A lower bound from overlapping impurity models for a 16-site piece of the square lattice in the attractive Hubbard model

The sites, with one orbital each, lie on a square grid:

     1   2
     3   4   5   6
 7   8       9  10
11  12  13  14
        15  16

The 20 nearest-neighbour bonds are 1–2, 3–4–5–6, 7–8, 9–10, 11–12–13–14, 15–16, 1–3, 2–4, 3–8, 5–9, 6–10, 7–11, 8–12, 9–14, 13–15 and 14–16. The Hamiltonian is H = −t Σ hᵢⱼ + U Σ nᵢ↑nᵢ↓, where hᵢⱼ = Σσ (c†ᵢσ cⱼσ + h.c.) hops along a bond. Here t = 1 and U = −3, so energies are in units of t.

We bound E₀, the lowest energy of this finite lattice model with 15 electrons, by writing H as small impurity models plus free electrons.

Bounds are rounded outwards (lower ones down, upper ones up). Gaps and their percentages come from the printed numbers.

The one-electron levels are ±2.618, ±2.189 (twice), ±1.618, ±0.618, ±0.457 (twice) and ±0.382, so 15 free electrons leave an open shell, with one in the orbital at −0.382. The best determinant found gives −32.224 and a matrix-product state of bond dimension 320 gives E₀ ≤ −33.674. The difference, 1.450, serves as the correlation energy.

Let P be the spin-summed density matrix of free electrons at a temperature τ. For τ = 0.7, the best of seven tried for single sites, the chemical potential is −0.16 and the occupations, each rounded from its full value, are 1.94, 1.90 (×2), 1.78, 1.31, 1.21 (×2), 1.16, 0.63, 0.58 (×2), 0.49, 0.15, 0.07 (×2) and 0.04. In P, site i is tied to just one other orbital, its bath fᵢ ∝ Σ Pᵢⱼcⱼ over j ≠ i. Since −3n↑n↓ = −1.5(n − 1)² − 1.5(n − 1), we take from H, for each site, the two-orbital piece −1.5(nᵢ − 1)² − vΣσ(c†ᵢσfᵢσ + h.c.) + a(nᵢ − 1) + b(Σσ f†ᵢσfᵢσ − 1), with fᵢ normalized. What remains has no interaction, and the lowest energies of all the parts add up to a lower bound, although the fᵢ overlap. A piece's lowest energy is taken over all electron numbers. Below, fᵢ is row i of 100P, rounded and without its smallest entries, for the first of the equivalent sites; v, a and b are tuned; and the slack is the piece's mean in the symmetry-averaged trial state less its bound.

sites | fᵢ ∝ | v | a | b | energy ≥ | slack
1, 2, 6, 7, 10, 11, 15, 16 | 46c₂ + 42c₃ − 9c₅ + 4c₄ − 3c₇ − 3c₁₂ + 2c₁₀ | 0.43 | 0.2 | 0.19 | −1.8914 | 0.167
3, 4, 5, 8, 9, 12, 13, 14 | 44c₈ + 42c₁ + 38c₄ − 9c₁₁ + 4c₂ − 3c₆ − 3c₁₃ − 2c₉ | 0.55 | 0.15 | 0.13 | −2.0819 | 0.176

The 16 pieces add up to at least −31.7864. H's one-body matrix less theirs has eigenvalues e = −1.638, −1.277 (twice), −0.913, −0.285 (twice), −0.280, −0.274, −0.258, −0.253, −0.244 (twice), 0.110, 0.453 (twice) and 0.853, and the remainder is Σ e(n − 1) over those orbitals, plus (U/2)(15 − 16) = 1.5. With 15 electrons Σ e(n − 1) is at least −6.825, so E₀ ≥ 1.5 − 6.825 − 31.7864 = −37.1114. The 16 pieces' slacks add up to 2.744, which is 80% of the 3.4374 between this and the upper bound.

With P unrounded, τ sets how far the baths reach. A piece can also be a bond with its baths (orthogonalized to it and each other), any one-body terms and tuned shares of U. Each bound is found and verified in about 0.07 s for sites and 0.4 s for bonds, and gaps are shares of the correlation energy.

τ | neighbours' share of Σ Pᵢⱼ², i ≠ j | E₀ ≥ from 16 sites | gap | E₀ ≥ from 20 bonds | gap
0.1 | 81% | −38.013 | 299% | −36.619 | 203%
0.2 | 84% | −37.785 | 284% | −36.375 | 186%
0.3 | 89% | −37.417 | 258% | −35.978 | 159%
0.5 | 95% | −37.042 | 232% | −35.423 | 121%
0.7 | 97% | −37.039 | 232% | −35.341 | 115%
1 | 99% | −37.236 | 246% | −35.287 | 111%
2 | 99.9% | −37.633 | 273% | −35.459 | 123%

At τ = 1, the 32 connected triples with their baths (up to six orbitals, 14 s) give E₀ ≥ −34.777, a gap of 76%. Without baths, the bounds and gaps are −43.174 (655%) for sites, −40.745 (488%) for bonds, −38.654 (343%) for triples and −36.254 (178%) for connected sets of four. At best, −34.777 ≤ E₀ ≤ −33.674. At other U, the best of those temperatures give:

U | best determinant | E₀ ≤ | τ | E₀ ≥ from sites | gap | τ | E₀ ≥ from bonds | gap
−1 | −24.174 | −24.447 | 0.2 | −25.387 | 344% | 0.3 | −25.007 | 205%
−2 | −27.771 | −28.791 | 0.3 | −31.072 | 224% | 0.7 | −29.957 | 114%
−4 | −37.362 | −39.040 | 1 | −43.154 | 245% | 1 | −41.074 | 121%
−8 | −61.753 | −63.503 | 2 | −68.885 | 308% | 2 | −66.765 | 186%